Ising model on the honeycomb lattice: how to share the energy among clusters

The infinite honeycomb lattice consists of the integer points (x, y) with x − y not divisible by 3, with metric R² = x² + xy + y². Each site has a spin σ = ±1, and H = Σ J σᵢσⱼ − Σ h σᵢ, counting each pair once, with couplings labelled by symmetry class.

class | R² | example | pairs per site
1 | 1 | (1,0) to (0,1) | 3/2
2 | 3 | (2,0) to (0,1) | 3

Bound the ground-state energy per site, E₀, for (J₁, J₂, h) = (4, 1, 12), (5, 2, 2) and (−5, 3, 6).

With spatial averages M = ⟨σ⟩ and C = ⟨σᵢσⱼ⟩, the energy per site is E = (3/2)J₁C₁ + 3J₂C₂ − hM. If a cluster's energy ε averages to E over its symmetry images, then E₀ ≥ min ε. Equal shares divide each coefficient by the number of such terms in the cluster. Optimized shares, from a linear program, move weight between terms that are congruent under the lattice's symmetries. Consistent marginals also allow differences of congruent products that are not in H, which average to zero too. Every bound is checked exactly on all states. The clusters need not be nested, and a site's letter also stands for its value.

sites | cluster | terms in M, C₁, C₂ | states up to symmetry
6 | a (1,0), b (2,0), c (0,1), d (2,1), e (0,2), f (1,2) | 6, 6, 6 | 13
7 | a (3,−2), b (1,−1), c (−1,0), d (1,0), e (2,0), f (0,1), g (1,2) | 7, 3, 9 | 40
8 | a (1,0), b (2,0), c (−1,1), d (0,1), e (2,1), f (3,1), g (0,2), k (1,2) | 8, 8, 10 | 88
9 | a (3,−1), b (1,0), c (2,0), d (−1,1), e (0,1), f (2,1), g (0,2), k (1,2), l (1,3) | 9, 9, 12 | 120
12 | a (0,−2), b (2,−2), c (0,−1), d (1,−1), e (−2,0), f (−1,0), g (1,0), k (2,0), l (−1,1), m (0,1), o (−2,2), p (0,2) | 12, 12, 18 | 430

The 7-site cluster can be checked by hand. The table below lists its states up to symmetry, with their sums of the terms in M, C₁, C₂, and their energies.
For (4, 1, 12), equal shares for (M, C₁, C₂) are (−12/7, 2, 1/3), which gives ε₁ ≥ −81/7. Adding (41/28)(a + c + g) − (15/28)(b + e + f) − (39/14)d − (5/24)(ab + ae + bc + cf + eg + fg) + (5/12)(be + bf + ef), which averages to 0, gives ε₁′ ≥ −6.
For (5, 2, 2), equal shares are (−2/7, 5/2, 2/3), which gives ε₂ ≥ −137/14. Adding (2/7)(a + c + g) − (3/14)(b + e + f) − (3/14)d − (1/2)(ab + ae + bc + cf + eg + fg) + (be + bf + ef), which averages to 0, gives ε₂′ ≥ −9/2.
For (−5, 3, 6), equal shares are (−6/7, −5/2, 1), which gives ε₃ ≥ −159/14. Adding (29/42)(a + c + g) − (38/21)(b + e + f) + (47/14)d − (29/36)(ab + ae + bc + cf + eg + fg) + (29/18)(be + bf + ef), which averages to 0, gives ε₃′ ≥ −35/6.

abcdefg | sums of its terms | 21ε₁ | 2ε₁′ | 42ε₂ | 6ε₂′ | 14ε₃ | 18ε₃′
+++++++ | 7, 3, 9 | −63 | −6 | 483 | 69 | −63 | −81
++++++− | 5, 3, 5 | −19 | −6 | 395 | 65 | −95 | −89
+++++−+ | 5, 1, 1 | −131 | −12 | 73 | 1 | −81 | −97
+++++−− | 3, 1, 1 | −59 | −11 | 97 | 1 | −57 | −91
++++−−+ | 3, −1, −3 | −171 | −12 | −225 | −27 | −43 | 75
++++−−− | 1, −1, 1 | −71 | −10 | −89 | −23 | 37 | 95
+++−+++ | 5, −3, 9 | −243 | −12 | −123 | −15 | 171 | 99
+++−++− | 3, −3, 5 | −199 | −12 | −211 | −19 | 139 | 91
+++−+−+ | 3, −1, 1 | −143 | −2 | −113 | −23 | 13 | −97
+++−+−− | 1, −1, 1 | −71 | −1 | −89 | −23 | 37 | −91
+++−−−+ | 1, 1, −3 | −15 | 14 | 9 | 9 | −89 | −105
+++−−−− | −1, 1, 1 | 85 | 16 | 145 | 13 | −9 | −85
++−+++− | 3, 3, 1 | 25 | −6 | 307 | 61 | −127 | −97
++−++−− | 1, 1, 1 | 13 | −10 | 121 | 1 | −33 | −85
++−+−++ | 3, 1, −3 | −87 | −12 | −15 | −3 | −113 | −105
++−+−+− | 1, 1, −3 | −15 | −11 | 9 | −3 | −89 | −99
++−+−−+ | 1, −1, −3 | −99 | −11 | −201 | −27 | −19 | 81
++−+−−− | −1, −1, 1 | 1 | −9 | −65 | −23 | 61 | 101
++−−++− | 1, −3, 1 | −155 | −12 | −299 | −23 | 107 | 83
++−−+−− | −1, −1, 1 | 1 | 0 | −65 | −23 | 61 | −85
++−−−++ | 1, −1, −3 | −99 | −2 | −201 | −27 | −19 | −105
++−−−+− | −1, −1, −3 | −27 | −1 | −177 | −27 | 5 | −99
++−−−−+ | −1, 1, −3 | 57 | 15 | 33 | 9 | −65 | −99
++−−−−− | −3, 1, 1 | 157 | 17 | 169 | 13 | 15 | −79
+−++−−+ | 1, −3, −3 | −183 | −6 | −411 | −15 | 51 | 435
+−++−−− | −1, −3, 1 | −83 | −4 | −275 | −11 | 131 | 455
+−+−−−+ | −1, 3, −3 | 141 | 36 | 243 | 81 | −135 | 75
+−+−−−− | −3, 3, 1 | 241 | 38 | 379 | 85 | −55 | 95
+−−+−+− | −1, −1, −3 | −27 | −10 | −177 | −27 | 5 | 87
+−−+−−− | −3, −3, 5 | 17 | −2 | −139 | −7 | 211 | 475
+−−−−+− | −3, 1, −3 | 129 | 16 | 57 | 9 | −41 | −93
+−−−−−− | −5, 3, 5 | 341 | 40 | 515 | 89 | 25 | 115
−+−+++− | 1, 3, −3 | 69 | −6 | 219 | 57 | −159 | −105
−+−++−− | −1, 1, −3 | 57 | −10 | 33 | −3 | −65 | −93
−+−+−−− | −3, −1, 1 | 73 | −8 | −41 | −23 | 85 | 107
−+−−++− | −1, −3, −3 | −111 | −12 | −387 | −27 | 75 | 75
−+−−+−− | −3, −1, −3 | 45 | 0 | −153 | −27 | 29 | −93
−+−−−−− | −5, 1, 1 | 229 | 18 | 193 | 13 | 39 | −73
−−−+−−− | −5, −3, 9 | 117 | 0 | −3 | −3 | 291 | 495
−−−−−−− | −7, 3, 9 | 441 | 42 | 651 | 93 | 105 | 135

For (4, 1, 12), take σ = −1 only at (0,1), (2,1), with periods (2,2), (−2,4) (8-site 2×2 cell). Its moments (M, C₁, C₂) are (1/2, 0, 0), so E₀ ≤ −6. The table gives a lowest state of each cluster under equal shares, and its lower bounds. Gaps, in brackets, are relative to the ordering energy (a uniformly random configuration’s energy minus this one’s), 6. Consistent marginals gain nothing over optimized shares on these clusters. An entry “same” repeats the bound to its left.

sites | lowest state | equal | optimized
6 | ++−−++ | −7 (17%) | same
7 | +++−+++ | −81/7 (93%) | −6
8 | +++−−+++ | −42/5 (40%) | −6
9 | ++++−−+++ | −22/3 (22%) | −6
12 | +++−+−+++−++ | −8 (33%) | −6

So E₀ = −6. On 7 sites equal shares pick +++−+++, which, averaged over the cluster's symmetries, gives ⟨d⟩ = −1 but ⟨a⟩ = 1, although these are congruent.

For (5, 2, 2), take σ = −1 only where x + y ≡ 0 mod 2 (4-site cell). Its moments are (0, −1/3, −1/3), so E₀ ≤ −9/2. Gaps, in brackets, are relative to the ordering energy, 9/2. Consistent marginals gain nothing over optimized shares on these clusters.

sites | lowest state | equal | optimized
6 | ++−−++ | −31/6 (15%) | same
7 | +−++−−+ | −137/14 (117%) | −9/2
8 | +−+−+−−+ | −99/20 (10%) | −9/2
9 | ++−+−−−++ | −85/18 (4.9%) | −9/2
12 | +++−+−−+−+++ | −31/6 (15%) | −9/2

So E₀ = −9/2. On 7 sites equal shares pick +−++−−+, which gives ⟨be⟩ = 1 but ⟨ab⟩ = −1.

For (−5, 3, 6), take σ = −1 only where x ≡ 0 mod 3 (6-site √3×√3 cell). Its moments are (1/3, 1/9, −1/3), so E₀ ≤ −35/6. Gaps, in brackets, are relative to the ordering energy, 35/6. Consistent marginals gain nothing over optimized shares on these clusters.

sites | lowest state | equal | optimized
6 | ++++−− | −15/2 (29%) | same
7 | −+−+++− | −159/14 (95%) | −35/6
8 | ++++++−− | −171/20 (47%) | −35/6
9 | +++++−−−+ | −15/2 (29%) | −35/6
12 | ++++−−−−++++ | −15/2 (29%) | −35/6

So E₀ = −35/6.

The linear programs for the two largest clusters took 0.06 s on 9 sites and 0.2 s on 12 sites.